A one-dimensional cluster A₂B with contact forces

The real line holds two bosons A of mass 3 and one particle B of mass 4. H = Σpᵢ²/2mᵢ + Σgᵢⱼδ(xᵢ − xⱼ) over three pairs (ħ = 1), where g(AA) = −2 and g(AB) = −3. Is A₂B stable, and where is the bottom E of its spectrum?

Decimal bounds, including those on the margin of stability, are rounded outwards (lower ones down, upper ones up). Percentages come from the printed bounds.

A pair of reduced mass μ has the cusp exp(−κ|x|), with κ = −μg: κ(AA) = 2 × 3/2 = 3 and κ(AB) = 3 × 12/7 = 36/7. So A₂ is bound at −½ × 3 × 2 = −3 and AB is bound at −½ × 36/7 × 3 = −54/7.

Hall–Post: the internal kinetic energy is the sum of the pairs' relative ones with weights (mᵢ + mⱼ)/10, and each weight divides that pair's energy. That gives E ≥ −3/(3/5) − 2 × (54/7)/(7/10) = −1325/49 ≥ −27.0409.

Barta: E is at least the least Hψ/ψ of any positive ψ. The product ψ of the three cusps cancels every δ, and decays in each gap at the rate a = Σκ of the pairs spanning it. With vᵢ = −∂ᵢ ln ψ/mᵢ, the two orderings up to reflection have
ordering | a | v | Hψ/ψ = −Σ½mv² | probability
AAB | 57/7, 72/7 | −19/7, −5/7, 18/7 | −1083/98 − 75/98 − 648/49 = −1227/49 | 19/31
ABA | 57/7, 57/7 | −19/7, 0, 19/7 | −1083/98 − 1083/98 = −1083/49 | 12/31
The least value, in AAB, proves E ≥ −1227/49 ≥ −25.0409. The probabilities go as 1/Πa, halved for ABA with no separate mirror image, and averaging gives E ≤ −741/31 ≤ −23.9032.

The v need not be a gradient. Squaring ∂ᵢ + mᵢvᵢ proves E ≥ −max Σ½mv² whenever the separation speeds of two neighbours, before and after their exchange, add up to at least −2g: 4 for AA and 6 for AB. The optimum rounds to this, with v reversed and negated in mirror images.
ordering | v | Σ½mv²
AAB | −2.67, −0.67, 2.51 | 23.9669
ABA | −2.82, 0, 2.82 | 23.8572
In AAB, for instance, AA has 2 × 2 = 4 and AB has 3.18 + 2.82 = 6 with ABA. Hence E ≥ −23.9669.

For an upper bound, let the rate in a gap depend freely on the two groups that it separates: a = 8.2 for A–AB and 10.1 for B–A₂.
ordering | probability | v | Σ½mv² | contacts Σga
AAB | 0.6189 | −41/15, −19/30, 2.525 | 24.56 | −16.4 − 30.3 = −46.7
ABA | 0.3811 | −41/15, 0, 41/15 | 22.41 | −24.6 − 24.6 = −49.2
The unrounded entries give E ≤ −23.9112, and sums of 3, 8 and 24 such functions, with identical particles told apart and then symmetrized, give −23.9155, −23.9166 and −23.9170 (0.37 s).

Against E ≤ −23.9170, relative gaps are 13% for Hall–Post, 4.7% for Barta and 0.038% for the unrounded v, whose bound is −23.9261 (5 ms). Uncertified, the optimum's multipliers (and the trial state) give probability 0.628 (0.622) to AAB and 0.372 (0.378) to ABA, while ⟨δ⟩ is 5.03 (5.07) for AA and 6.30 (6.28) for AB.

Thresholds are −54/7 for A + AB and −3 for B + A₂. So A₂B is stable, by at least 16.2027 and at most 16.2119, against A + AB.